A two-dimensional donor in a disc with a magnetic field: local-energy bounds

In effective atomic units, H = ½(−i∇ + A)² − 1/r acts in the 2D continuum region r < 1.5, with ψ = 0 at r = 1.5. The vector potential A_φ = ½r describes a uniform field B = 1. States go as e^(imφ). Bound E, the lowest level with m = 0, from both sides. Levels are counted within that sector.

Bounds are rounded outwards (lower ones down, upper ones up). Gaps and shortfalls come from the printed numbers.

Here ½(m/r + A_φ)² = 0.125r². The term 0.125r² is at least 0. Removing the wall at r = 1.5 lowers every level, to the Coulomb level n = 1/2, so E ≥ −1²/(2·0.5²) = −2.000.

Put r = 1.5x and write the radial function as f(x). On 0 < x < 1,
  Hf = [−64x f″ − 64f′ − (192 − 81x³)f]/(288x).
The boundary condition is f(1) = 0. If f > 0 inside, E lies between the extremes of the local energy e = Hf/f (Barta). For e to stay finite, f needs f′(0) = −3f(0) (the cusp) and f″(1) = −f′(1).

For f = a₀ + a₁x + a₂x² + a₃x³ that means 3a₀ + a₁ = 0, a₀ + a₁ + a₂ + a₃ = 0 and a₁ + 4a₂ + 9a₃ = 0, so f = 1 − 3x + 3x² − x³ = (1 − x)(1 − 2x + x²). It has a multiple zero at an end, and gives no two-sided bound.

Degree 4 allows:
  f = (1 − x)(10 − 20x + 17x² − 5x³) = 10 − 30x + 37x² − 22x³ + 5x⁴,
  f′ = −30 + 74x − 66x² + 20x³,
  f″ = 74 − 132x + 60x²,
  288x·Hf = −3712x + 5568x² − 86x³ − 3390x⁴ + 2997x⁵ − 1782x⁶ + 405x⁷,
  e = (−3712 + 1856x + 1770x² − 1620x³ + 1377x⁴ − 405x⁵)/(2880 − 5760x + 4896x² − 1440x³).
Expand both polynomials in x^j(1 − x)^(5 − j):
j | numerator | denominator | ratio
0 | −3712 | 2880 | −1.29
1 | −16704 | 8640 | −1.93
2 | −27926 | 10656 | −2.62
3 | −22294 | 7488 | −2.98
4 | −7689 | 3168 | −2.43
5 | −734 | 576 | −1.27
The denominators are positive, so f has no other zero and e is a weighted mean of the ratios. Rows 3 and 5 prove −2.98 ≤ E ≤ −1.27. Subdivision sharpens that to −2.48 ≤ E ≤ −1.27, with e least near x = 0.63.

Degree 7 does better:
  f = (1 − x)(58 − 116x + 135x² − 105x³ + 60x⁴ − 22x⁵ + 4x⁶) = 58 − 174x + 251x² − 240x³ + 165x⁴ − 82x⁵ + 26x⁶ − 4x⁷,
  f′ = −174 + 502x − 720x² + 660x³ − 410x⁴ + 156x⁵ − 28x⁶,
  f″ = 502 − 1440x + 1980x² − 1640x³ + 780x⁴ − 168x⁵,
  288x·Hf = −30848x + 90048x² − 118182x³ + 85426x⁴ − 23829x⁵ − 11888x⁶ + 14133x⁷ − 6642x⁸ + 2106x⁹ − 324x¹⁰,
  e = (−30848 + 59200x − 58982x² + 26444x³ + 2615x⁴ − 9273x⁵ + 4860x⁶ − 1782x⁷ + 324x⁸)/(16704 − 33408x + 38880x² − 30240x³ + 17280x⁴ − 6336x⁵ + 1152x⁶).
Expand both polynomials in x^j(1 − x)^(8 − j):
j | numerator | denominator | ratio
0 | −30848 | 16704 | −1.8467
1 | −187584 | 100224 | −1.8716
2 | −508326 | 272736 | −1.8638
3 | −811736 | 436896 | −1.8580
4 | −837255 | 449280 | −1.8635
5 | −569501 | 304128 | −1.8726
6 | −248103 | 132768 | −1.8687
7 | −63477 | 34272 | −1.8522
8 | −7442 | 4032 | −1.8457
Rows 5 and 8 prove −1.8726 ≤ E ≤ −1.8457. Subdivision sharpens that to −1.8651 ≤ E ≤ −1.8457, with e least near x = 0.62.

The next level in the sector is Δ ≈ 5.75 higher. Polynomials fitted to flatten e about a numerical solution's energy, checked exactly, give:
degree | lower | upper | gap/Δ | seconds
5 | −1.95 | −1.71 | 0.042 | 0.006
7 | −1.8631 | −1.8591 | 7.0e-4 | 0.01
9 | −1.861316 | −1.861259 | 9.9e-6 | 0.01
11 | −1.86128799 | −1.86128745 | 9.4e-8 | 0.02

At E ≈ −1.861 the eigenfunction's series begins 1 − 3x + 4.34x² − 4.24x³ + 3.15x⁴ − 1.95x⁵, and f/58 begins 1 − 3x + 4.33x² − 4.14x³ + 2.84x⁴ − 1.41x⁵. The printed f of degree 7 has ⟨r⟩ ≈ 0.4251, against 0.4253 for the eigenfunction (both uncertified). Its bounds are 0.0034 Δ apart, while its mean energy is only 1.6e-7 Δ above E (from unrounded values). The comparison bound falls short of the best upper bound by 0.024 Δ (free atom).

The sector's lowest level of H + g/r is concave in g, with slope ⟨1/r⟩. Local-energy bounds put it above −1.439 at g = 0.1, above −2.315 at g = −0.1 and below −1.861 at g = 0. The two chords give 4.22 ≤ ⟨1/r⟩ ≤ 4.54.